Thermal magnetization of the spin-½ transverse-field Ising antiferromagnet on the two-leg ladder at T = 3

The infinite two-leg ladder has sites A and B in each cell (x). The bonds are A–A(1), A–B, B–B(1) and their translates, where a bare letter means cell 0. Each site has Pauli matrices X, Y, Z, and H is the sum of XᵢXⱼ over bonds and −4 Zᵢ over sites. Bound ⟨Z₁⟩, where spin 1 is on A, in any equilibrium state at temperature T = 3 that has all of H's symmetries.

Bounds are rounded outwards (lower ones down, upper ones up), unless marked "about". Gaps come from the printed numbers.

In equilibrium no local operator a can lower the free energy, which gives the energy–entropy balance ⟨a†[H,a]⟩/T ≥ ⟨a†a⟩ ln(⟨a†a⟩/⟨aa†⟩). The right side is convex, and so at least its tangent (1 + t)⟨a†a⟩ − c⟨aa†⟩ whenever c ≥ eᵗ.

Number the nearby sites 2 = A(1), 3 = A(−1), 4 = B, 5 = A(2), 6 = B(1). Then [H, X₁] = −8iY₁ and [H, Z₁] = −2iY₁X₂ − 2iY₁X₃ − 2iY₁X₄, and so on. Symmetry, with complex conjugation, reduces the averages needed below to m₁ = ⟨Z₁⟩, m₂ = ⟨X₁X₂⟩, m₃ = ⟨Y₁Y₂⟩, m₄ = ⟨Z₁Z₂⟩, m₅ = ⟨X₁X₄⟩, m₆ = ⟨Z₁X₂X₃⟩ and m₇ = ⟨Z₁X₂X₄⟩. Each inequality is scaled to whole numbers.

For a lower bound:
a = X₂ + iY₂ − X₁ − iY₁ has ⟨a†a⟩ = 4 − 4m₁ − 2m₂ − 2m₃, ⟨aa†⟩ = 4 + 4m₁ − 2m₂ − 2m₃ and ⟨a†[H,a]⟩ = −32 + 36m₁ + 8m₂ + 16m₃ − 4m₄ − 4m₅ + 4m₆ + 4m₇, and with t = −1, c = 3/8 gives −110 + 162m₁ + 23m₂ + 55m₃ − 16m₄ − 16m₅ + 16m₆ + 16m₇ ≥ 0.
a = X₂ + iY₂ + X₁ + iY₁ has ⟨a†a⟩ = 4 − 4m₁ + 2m₂ + 2m₃, ⟨aa†⟩ = 4 + 4m₁ + 2m₂ + 2m₃ and ⟨a†[H,a]⟩ = −32 + 28m₁ − 24m₂ − 16m₃ + 4m₄ − 4m₅ − 4m₆ − 4m₇, and with t = −2, c = 1/7 gives −32 + 31m₁ − 30m₂ − 16m₃ + 7m₄ − 7m₅ − 7m₆ − 7m₇ ≥ 0.
Stationarity, ⟨[H, X₁Y₂]⟩ = 0, gives m₁ + 4m₂ − 4m₃ + m₆ + m₇ = 0.
Added with weights 3, 5, 20, these make −490 + 661m₁ − m₂ + 5m₃ − 13m₄ − 83m₅ + 33m₆ + 33m₇ ≥ 0. As no m exceeds 1 in size, m₁ ≥ 322/661, about 0.487.

Imposing this for every a on k connected sites, at 12 equally spaced t up to ±2.75, with stationarity and positive density matrices on k + 1 sites, is a semidefinite program. Gaps are relative to a 14-site cluster's uncertified 0.84.
k | shapes of k sites | unknown averages | m₁ ≥ | m₁ ≤ | gap | time
1 | 1 | 7 | 0.522 | 0.897 | 45% | 0.09 s
2 | 2 | 25 | 0.731 | 0.873 | 17% | 0.3 s
3 | 2 | 135 | 0.771 | 0.866 | 11% | 3 s

At k = 3, the range is [−0.978, 0.978] without the balance inequalities, [0.771, 0.978] with only the negative t, [0.506, 0.866] with only the positive t, and [0.751, 0.884] with four t up to ±2.25. Leaving out stationarity gives [0.741, 0.869]. At other temperatures, with the t spaced to suit, it is [0.312, 0.326] at T = 12, [0.543, 0.589] at T = 6, [0.885, 0.975] at T = 3/2 and [0.928, 0.978] at T = 3/4.